Random pinning in a harmonic breathing kagome lattice: the zero-point energy

Atoms of mass 1 on the infinite breathing kagome lattice (up and down triangles share corners) have one displacement x each. A site has 2 up bonds and 2 down bonds. A bond costs ½K(x_i − x_j)², with K = 1 (up) and 3 (down), and each site has a tether ½x². Independently, with probability 1/2, each tether has its stiffness multiplied by 16.
Bound the quantum ground-state energy per atom, e, with ħ = 1.

Bounds and ranges, including those in percent, are rounded outwards (lower ends down, upper ends up). Gaps and other percentages come from the printed bounds.

Let ξ = 1 or 16 be the factor on a tether's stiffness, so that ξ_k = ⟨ξᵏ⟩ = 17/2, 257/2, 4097/2, 65537/2. With D the force-constant matrix in mass-weighted coordinates, e = ½ tr √D per atom. This is 1.434658 to 1.434659 if every ξ = 1, and 2.438019 to 2.438020 if every ξ = 16. It is jointly concave in the ξ's and, as a trace norm, jointly convex in their square roots. By Jensen's inequality, the uniform crystal with ξ = 17/2 gives e ≤ 2.010, and that with ξ = 25/4 = ⟨√ξ⟩² gives e ≥ 1.860. Raising one ξ lowers D^(−1/2), and with it the slope of e in any other, so e is also concave in the probability. Two pure domains thus give e ≥ 1/2 × 1.434658 + 1/2 × 2.438019 ≥ 1.936.

At most μ₀ = 1 mode per atom can have ω > 0. The moments μ_k = tr Dᵏ per atom are sums over closed walks on the atoms. Staying has the weight (8 + ξ)/m, and stepping along a bond −K/m. Using one tether j times brings a factor ξ_j:
μ₁ = 8 + ξ₁ = 33/2
μ₂ = 84 + 16ξ₁ + ξ₂ = 697/2
μ₃ = 936 + 252ξ₁ + 24ξ₂ + ξ₃ = 16421/2
μ₄ = 10620 + 3744ξ₁ + 464ξ₂ + 40ξ₁² + 32ξ₃ + ξ₄ = 406557/2

Now 2e sums ω over the modes, and μ_k sums ω²ᵏ. By Hölder's inequality, e ≤ ½√(μ₀μ₁) ≤ 2.0311 and e ≥ ½√(μ₁³/μ₂) ≥ 1.7951. Polynomials that are nonnegative for ω ≥ 0 and have no odd power beyond ω, summed over the modes, do better:
(ω − 3)²(ω − 5)²(ω² + 16ω + 79) = ω⁶ − 83ω⁴ + 3811ω² − 15360ω + 17775 ≥ 0, so 30720e ≤ 17775μ₀ + 3811μ₁ − 83μ₂ + μ₃, or e ≤ 1.9513.
ω(ω − 3)²(ω − 5)²(79ω³ + 1264ω² + 7201ω + 15360) = 79ω⁸ − 5597ω⁶ + 145549ω⁴ − 2066175ω² + 3456000ω ≥ 0, so 6912000e ≥ 2066175μ₁ − 145549μ₂ + 5597μ₃ − 79μ₄, or e ≥ 1.9188.

Such polynomials with n double roots need the moments up to μ_2n, and the best roots are Gauss nodes. The moments are exact, from an expansion in the fluctuations of ξ with the listed number of terms.
n | μ_2n/μ_(2n−1) | terms | e ≥ | e ≤ | gap/upper bound | seconds from n − 1 to n
2 | 24.8 | 22 | 1.919 | 1.951 | 1.6% | 0.002
3 | 25.8 | 72 | 1.9372 | 1.9454 | 0.42% | 0.002
4 | 26.2 | 218 | 1.94262 | 1.94447 | 0.095% | 0.003
5 | 26.5 | 640 | 1.94365 | 1.94431 | 0.034% | 0.005
6 | 26.7 | 1848 | 1.944095 | 1.944263 | 0.0086% | 0.01
8 | 26.9 | 14722 | 1.944239 | 1.944253 | 0.00072% | 0.2
9 | 27.0 | 40946 | 1.944247 | 1.944252 | 0.00026% | 0.3
In all, 1.944247 ≤ e ≤ 1.944252.

The random mixture lies 0.408% to 0.409% above two pure domains. At other probabilities, with n = 12:
probability | μ₁ | μ₂ | e ≥ | e ≤ | excess over domains
0.1 | 10.5 | 150.5 | 1.538172 | 1.538175 | 0.206% to 0.208%
0.25 | 12.75 | 224.75 | 1.691839 | 1.691840 | 0.376% to 0.377%
0.75 | 20.25 | 472.25 | 2.192760 | 2.192761 | 0.255% to 0.256%
0.9 | 22.5 | 546.5 | 2.340269 | 2.340270 | 0.110% to 0.111%